Weighted clusters for the spin-1/2 Heisenberg model on the Shastry–Sutherland lattice, J = (1, 0.8)

Spins 1/2 sit on the infinite Shastry–Sutherland lattice (a square lattice with orthogonal diagonal dimers, equivalent to the tiling 3².4.3.4). Its 2D cell has four sites (A1 to A4), and A2(−1,0) is A2 shifted by (−1,0) cells. Each cell's ten bonds form two symmetry classes:
class 1, J₁ = 1: A1–A2, A1–A2(−1,0), A1–A3, A1–A3(0,1), A2–A4, A2–A4(0,1), A3–A4, A3–A4(−1,0) (making a connected net)
class 2, J₂ = 0.8: A1–A4(−1,1), A2–A3 (making dimers)
H = Σ J Sᵢ·Sⱼ counts each bond once, with ħ = 1. Bound the ground-state energy per site, e.

Bounds are rounded outwards (lower ones down, upper ones up), and a tiny safety margin can shift even round values. Unless stated otherwise, gaps and percentages come from the printed numbers.

Let c₁, c₂ be the means of ⟨S·S⟩ over each class. Then e = 2c₁ + 0.4 c₂. Adding angular momenta shows 4c₁ ≥ −3/2 on a four-arm star (A1, A2, A3, A2(−1,0), A3(0,1)) and 2c₁ + c₂ ≥ −3/4 on a triangle (A1, A2, A3). Multiplying by 0.3 and 0.4 and summing gives e ≥ −0.7500.

Any state bounds e from above. These repeat a unit along the given cell vectors, perhaps with commuting or disjoint gates on top, so that interval arithmetic can evaluate them on the infinite lattice.
optimized unit | repeated by | e ≤
four unentangled spins | (1,0) (0,1) | −0.4 + 10⁻⁶
four spins with 10 commuting gates exp(−iθSᶻSᶻ), one a bond, in local axes | (1,0) (0,1) | −0.5544
one 16-site cluster | (2,0) (0,2) | −0.5470
one 16-site cluster joined by three 4-site gates | (2,0) (0,2) | −0.5845

For Anderson's cluster bound, spread one cell's total couplings, 8 for c₁ and 1.6 for c₂, over the matching terms in a cluster, to make an operator W. Averaged over its symmetry copies, ⟨W⟩ = 4e in the ground state, so e ≥ λ/4 for its lowest eigenvalue λ. The weights can be tuned, and other terms added with weights that cancel over equivalent places, since neither changes that average. These are six of 49 clusters tried with tuned weights, each the best trade-off of bound and simplicity in its size range, except III, picked as a weaker contrast:
I, A1 with four of its five neighbours: A1, A2, A3, A2(−1,0), A3(0,1)
II, a class-2 bond with its six neighbours: A1, A4(−1,1), A2(−1,0), A3(0,1), A2, A3, A2(−1,1), A3(−1,1)
III, a class-2 bond with four of its six neighbours and two further sites: A1, A4(−1,1), A2, A3, A2(−1,1), A3(−1,1), A4, A1(−1,1)
IV, A1 with its five neighbours and five further sites: A1, A4(−1,1), A2, A3, A4, A2(−1,0), A3(0,1), A4(−1,0), A4(0,1), A1(1,0), A1(0,−1)
V, A1 with its five neighbours and seven further sites: A1, A4(−1,1), A2, A3, A4, A2(−1,0), A3(0,1), A4(−1,0), A4(0,1), A1(1,0), A1(0,−1), A1(−1,0), A1(0,1)
VI, a triangle with its eight neighbours and three further sites: A1, A2, A3, A4, A4(−1,1), A1(1,−1), A2(−1,0), A3(0,1), A4(−1,0), A4(0,1), A1(1,0), A1(0,−1), A1(−1,0), A1(0,1)

The table has certified lower bounds on e, with the number of free weights in brackets. The gap is from a row's best bound to the best trial state's energy, relative to that energy's magnitude, 0.5845.
cluster | sites | bonds by class | equal weights | tuned weights | added pair terms | added four-site terms | gap | seconds
I | 5 | 4+1 | −0.8001 | −0.6706 (1) | none free | none free | 15% | <0.1
II | 8 | 8+3 | −0.6667 | −0.6522 (2) | none free | none free | 12% | 0.2
III | 8 | 8+3 | −0.9392 | −0.8109 (2) | none free | none free | 39% | 0.2
IV | 11 | 14+4 | −0.6794 | −0.6388 (8) | −0.6265 (19) | −0.6233 (156) | 6.6% | 18
V | 13 | 16+4 | −0.6717 | −0.6258 (9) | −0.6147 (28) | not run | 5.2% | 2
VI | 14 | 16+5 | −0.6905 | −0.6258 (10) | −0.6138 (33) | not run | 5.0% | 4
On VI, tuned weights close 61% of the gap from −0.6905 and added pair terms 11%. The 5 sites of I beat the 8 of III by 0.1403.

Number the sites of V from 1 to 13. Each row's terms share its weight evenly.
for | terms | equal weight | mean in a ground state of that W | tuned weight
c₁ | 1–3, 1–4 | 1 | −0.448 | 1.976
c₁ | 1–6, 1–7 | 1 | −0.149 | 2.007
c₁ | 2–6, 2–7 | 1 | −0.321 | 0.827
c₁ | 3–5, 4–5 | 1 | −0.484 | 0.674
c₁ | 3–9, 4–8 | 1 | −0.104 | 0.62
c₁ | 3–10, 4–11 | 1 | −0.007 | 0.686
c₁ | 6–8, 7–9 | 1 | −0.320 | 0.576
c₁ | 6–12, 7–13 | 1 | −0.486 | 0.634
c₂ | 1–2 | 0.4 | −0.008 | 0.671
c₂ | 3–4 | 0.4 | 0.233 | 0.524
c₂ | 8–11, 9–10 | 0.8 | −0.573 | 0.405
Equal weights let c₁ be −0.486 on 6–12 but −0.007 on the equivalent 3–10. Tuning gives these two terms the weights 0.32 and 0.34, and both means become −0.346 in a mixture of the tuned W's lowest states. For total Sᶻ = 1/2, 3/2, 5/2, 7/2, 9/2, W's lowest levels are −2.5032, −2.5030, −2.5030, −1.9347, −1.2520, and no other sector goes below the least of them. With these rounded weights, interval Cholesky factorization proves W ≥ −2.5032, so e ≥ −0.6258.

That optimum still tells apart operators that the lattice makes equivalent. Added terms equalize the sets (a), (b) and (c) in turn, each the best of up to four tried, using nine of the 19 further free weights.
set | added terms | mean just before its turn | weight
(a) | S·S on 1–10, 1–11 | 0.146 | −0.652
(a) | S·S on 1–12, 1–13 | 0.166 | 0.374
(a) | S·S on 2–8, 2–9 | 0.213 | 0.253
(a) | S·S on 3–6, 4–7 | 0.170 | −0.166
(a) | S·S on 5–8, 5–9 | 0.214 | 0.191
(b) | S·S on 1–8, 1–9 | 0.183 | −0.225
(b) | S·S on 2–12, 2–13 | 0.219 | 0.229
(b) | S·S on 3–7, 4–6 | 0.187 | −0.178
(b) | S·S on 5–10, 5–11 | 0.224 | 0.174
(c) | S·S on 1–5 | 0.193 | −0.202
(c) | S·S on 6–7 | 0.201 | 0.005
(c) | S·S on 8–12, 9–13 | 0.225 | 0.197
The eleven earlier weights are now 1.673, 2.357, 1.208, 0.347, 0.252, 0.278, 0.878, 1.007, 0.702, 0.638, 0.26. With this rounding, W ≥ −2.4660, so e ≥ −0.6165, a gain of 0.0093. With unrounded weights, the three steps bring 64%, 25% and 11% of the gain. The table's −0.6147 comes from a separate certificate, with all 28 free weights tuned to seven decimals.

The best lower bound is the table's entry for VI with added pair terms, whose certificate isn't printed. So −0.6138 ≤ e ≤ −0.5845, which is 0.1845 to 0.2138 below the unentangled state's −0.4. Diagonalizing 20 sites with periods (2,−1) (1,2) gives an uncertified −0.6082.
uncertified mean | optimum of cluster VI | best trial state | difference × coefficient in e
c₁ | −0.3377 | −0.3289 | 0.0176
c₂ | 0.1539 | 0.1833 | 0.0118
The last column adds up to 0.0294, which differs from cluster VI's gap of 0.0293 owing to rounding.

Retuning cluster V, without added terms, at other values of J₂ gives these bounds, beside its uncertified means:
J₂ | e ≥ | c₁ | c₂
0.2 | −0.6836 | −0.35 | 0.21
0.4 | −0.6630 | −0.35 | 0.20
0.6 | −0.6435 | −0.35 | 0.19
1 | −0.6118 | −0.33 | 0.11
1.2 | −0.6047 | −0.31 | 0.03
1.6 | −0.6157 | −0.23 | −0.20
Used as a trial state at another J₂, the original ground state has energy e + (0.5 c₂)(J₂ − 0.8), which can't be below that row's bound. Since e ≤ −0.5845, J₂ = 1.6 gives c₂ ≥ (−0.6157 + 0.5845)/0.4 ≥ −0.078.